A donor beside a square quantum well in a magnetic field

An electron between hard walls at z = 0 and 1.5 has H = ½(p + A)² − 1/r, with r measured from z = −0.375 on the axis, and A = 2.5(−y, x), in effective atomic units. In the continuum, enclose E, the lowest level with L_z = −1, measured from (2/9)π² + 2.5.

Bounds are rounded outwards (lower ones down, upper ones up), with the costs Δ rounded down, and θ and the lowest K up. Percentages come from the printed bounds, and the one after “at most” is rounded up.

With ρ the distance in the plane, 1/r ≤ 1/ρ, and dropping the diamagnetic term gives the two-dimensional level n = 3/2, E ≥ −2/9 − 5, the last term being B(L_z − 1)/2.

Subband n is sin(nπz/1.5). The next six subbands, 2, 3, 4, 5, 6 and 7, cost 3, 8, 15, 24, 35 and 48 times (2/9)π² more than the lowest, or at least Δ = 6.57, 17.5, 32.8, 52.6, 76.7 and 105. Hydrogen's ground state and the diamagnetic inequality give ⟨1/r⟩ ≤ √(2⟨K⟩) for the whole kinetic energy K. The ratio of that bound to K's excess over the threshold falls as K grows. So in the higher subbands it is greatest at their lowest K, about 11.3, where it's √22.6/6.57 ≤ θ = 0.73. So 0.27Δ is left after the attraction. Let V(ρ) be the elements of 1/r from the lowest subband, with V₁ the diagonal one. Keeping that subband alone, the planar well of depth V₁ bounds E from above. Completing a square with each higher subband's remaining cost gives the deeper well W = V₁ + ΣV²/(0.27Δ), which bounds it from below. The table shows three of the V. Its W sums five, unrounded, and charges the rest of the variance to the sixth Δ.
ρ | 1/ρ | V₁ | V to 2 | V to 3 | V to 4 | variance of 1/r | W | 2.96/ρ − 4.939 + 3.125ρ²
0.06 | 16.7 | 0.948 | 0.25 | 0.076 | 0.044 | 0.070 | 0.984 | 44.4
0.09 | 11.1 | 0.945 | 0.25 | 0.075 | 0.044 | 0.068 | 0.981 | 28.0
0.1 | 10.0 | 0.944 | 0.24 | 0.074 | 0.043 | 0.068 | 0.979 | 24.7
0.2 | 5.00 | 0.929 | 0.23 | 0.067 | 0.038 | 0.061 | 0.961 | 9.99
0.3 | 3.33 | 0.905 | 0.22 | 0.057 | 0.032 | 0.051 | 0.932 | 5.21
0.4 | 2.50 | 0.876 | 0.19 | 0.047 | 0.026 | 0.041 | 0.898 | 2.96
0.6 | 1.67 | 0.808 | 0.15 | 0.028 | 0.016 | 0.024 | 0.822 | 1.12
0.9 | 1.11 | 0.704 | 0.10 | 0.011 | 0.0077 | 0.010 | 0.709 | 0.881
1 | 1.00 | 0.671 | 0.088 | 0.0073 | 0.0062 | 0.0079 | 0.675 | 1.15
2 | 0.500 | 0.435 | 0.024 | −0.0011 | 0.0015 | 6.0e-4 | 0.435 | 9.04
The last column is proved to exceed W, so E ≥ −5 + 4.939 − 2.96²/(2·1.5²) ≥ −2.009. The mean squared separation along z is 2.25·(31/48 − 0.5/π²) ≈ 1.34, so far out V₁ ≈ 1/ρ − 0.670/ρ³.

Fine staircases put V₁'s level between −0.73023 and −0.72974, so E ≤ −0.72974. All the V² add up to the variance of 1/r in the lowest subband, so W's sum can stop after a few terms, with the remainder charged to the next Δ:
terms | next Δ | lower | gap/binding | seconds
0 | 6.57 | −0.73994 | 1.4% | 0.5
1 | 17.5 | −0.73966 | 1.4% | 0.5
2 | 32.8 | −0.73963 | 1.4% | 0.5
3 | 52.6 | −0.73963 | 1.4% | 0.4
5 | 105 | −0.73963 | 1.4% | 0.5
So one subband misses at most 1.4% of the binding energy, which is taken at the upper bound. The staircases' own error is 5.0% of the last gap.

The one-subband state has ⟨ρ⟩ ≈ 0.830 and ⟨V₁⟩ ≈ 0.732, and ⟨V²⟩/Δ is 0.016/6.57 ≈ 0.0024 for 2, 5.7e-4/17.5 ≈ 3.3e-5 for 3, 2.0e-4/32.8 ≈ 6.1e-6 for 4, 2.6e-5/52.6 ≈ 4.9e-7 for 5 and 1.6e-5/76.7 ≈ 2.1e-7 for 6 (uncertified).

Moving the donor (at the centre only odd n couple):
its z | θ | lower | upper | gap/binding
0.75 | 0.39 | −1.32771 | −1.32248 | 0.40%
0.5625 | 0.73 | −1.3117 | −1.2844 | 2.1%
0.375 | 0.73 | −1.2300 | −1.1849 | 3.8%
0.1875 | 0.73 | −1.0954 | −1.0572 | 3.6%
0 | 0.73 | −0.9558 | −0.9315 | 2.6%
−0.375 | 0.73 | −0.73963 | −0.72974 | 1.4%